The transverse-field Ising model on a 12-site fragment of the honeycomb lattice, at Γ = 2

With Pauli matrices on 12 sites, H = C − Γ Σ Xᵢ and C = Σ J ZᵢZⱼ over 11 bonds:
J = 1 on 1–2, 2–4, 3–5, 4–5, 4–6, 6–7, 7–9, 8–9, 8–10, 9–11, 11–12
Bound the lowest energy E₀.

Bounds are rounded outwards (lower ones down, upper ones up), and the values g(b) are rounded down before they are summed. Errors come from the printed bounds.

C is least, −11, in 2 configurations, such as {1,3,4,7,8,11} down. So −11 − 12×2 = −35 ≤ E₀ ≤ −24, the energy with every X = 1. Give each site half of its bonds' energy, of size at most ½Σ|J|. Xᵢ anticommutes with that, so E₀ ≥ −4×√(2² + 0.5²) − 6×√(2² + 1²) − 2×√(2² + 1.5²) ≥ −26.663.

No off-diagonal element is positive, so E₀ ≥ min Hψ/ψ over configurations, for any ψ > 0 (Barta). Take ψ = r^(C/2) with r = 0.788. If flipping site i raises C by 2bᵢ, then Hψ/ψ = Σ g(bᵢ) with g(b) = −b/2 − 2×0.788ᵇ, which is at least −2.479 at b = 3, −2.242 at 2, −2.076 at 1, −2 at 0, −2.039 at −1, −2.221 at −2, −2.588 at −3. The worst configuration at each value of C:
C | configurations | down spins of the worst | Hψ/ψ
−11 | 2 | {1,3,4,7,8,11} | 2g(3) + 6g(2) + 4g(1) ≥ −26.714
−9 | 22 | {2,5,6,9,10} | 2g(3) + 5g(2) + 3g(1) + g(0) + g(−1) ≥ −26.435
−7 | 110 | {1,3,4,7,8} | g(3) + 5g(2) + 4g(1) + g(−1) + g(−2) ≥ −26.253
−5 | 330 | {1,3,7,8,11} | g(3) + 3g(2) + 4g(1) + 3g(0) + g(−3) ≥ −26.097
−3 | 660 | {2,5,6,10} | g(3) + 3g(2) + 3g(1) + 2g(0) + g(−1) + g(−2) + g(−3) ≥ −26.281
−1 | 924 | {2,5,6} | g(3) + 3g(2) + 2g(1) + g(0) + 2g(−1) + 2g(−2) + g(−3) ≥ −26.465
1 | 924 | {1,3,4} | g(3) + 2g(2) + 2g(1) + g(0) + 2g(−1) + 3g(−2) + g(−3) ≥ −26.444
3 | 660 | {2,5} | 2g(2) + 3g(1) + 2g(−1) + 4g(−2) + g(−3) ≥ −26.262
5 | 330 | {1,3,10} | 3g(1) + 3g(0) + g(−1) + 3g(−2) + 2g(−3) ≥ −26.106
7 | 110 | {1,3} | 2g(1) + 2g(0) + 2g(−1) + 4g(−2) + 2g(−3) ≥ −26.29
9 | 22 | {1} | g(1) + g(0) + 3g(−1) + 5g(−2) + 2g(−3) ≥ −26.474
11 | 2 | {} | 4g(−1) + 6g(−2) + 2g(−3) ≥ −26.658
So Barta's bound is E₀ ≥ −26.714.

The eigenvector certifies −25.40263 ≤ E₀ ≤ −25.40262. It has mean X ≈ 0.94, and weight ≈ 0.0083 on the 2 minima of C. Optimized Barta and Rayleigh bounds, with sizes counted after symmetry, and errors from that upper end relative to the 1.40262 that it gains below −24:
  log ψ ∝ C (1 parameter): −26.697 (92%) and −25.376 (1.9%)
  a weight per bond (4 parameters): −26.578 (84%) and −25.377 (1.8%)
  + ZᵢZⱼ at distance 2 (8 parameters, 0.1 s): −25.669 (19%) and −25.4007 (0.14%)
  + all ZᵢZⱼ (19 parameters, 0.2 s): −25.493 (6.4%) and −25.40242 (0.014%)
  + any function of each bᵢ (20 parameters, 0.1 s): −25.449 (3.3%) and −25.40255 (<0.01%)
Minimizing ⟨H⟩ subject only to ⟨O†O⟩ ≥ 0 needs no enumeration. It gives −25.458 (3.9%; 61 moments) with O spanned by 1 and single Paulis, −25.458 (3.9%; 97 moments) with bond ZZ too and −25.4037 (0.077%; 420 moments, 0.3 s) with all bond strings.

The two simple lower bounds at other fields, each retuned:
Γ | anticommutation ≥ | r | Barta ≥ | E₀ ≤
0.25 | −11.47 | 0.38 | −11.63 | −11.24
1 | −16.57 | 0.65 | −16.69 | −15.01
3 | −37.85 | 0.8495 | −37.87 | −36.92
10 | −120.58 | 0.9513 | −120.58 | −120.27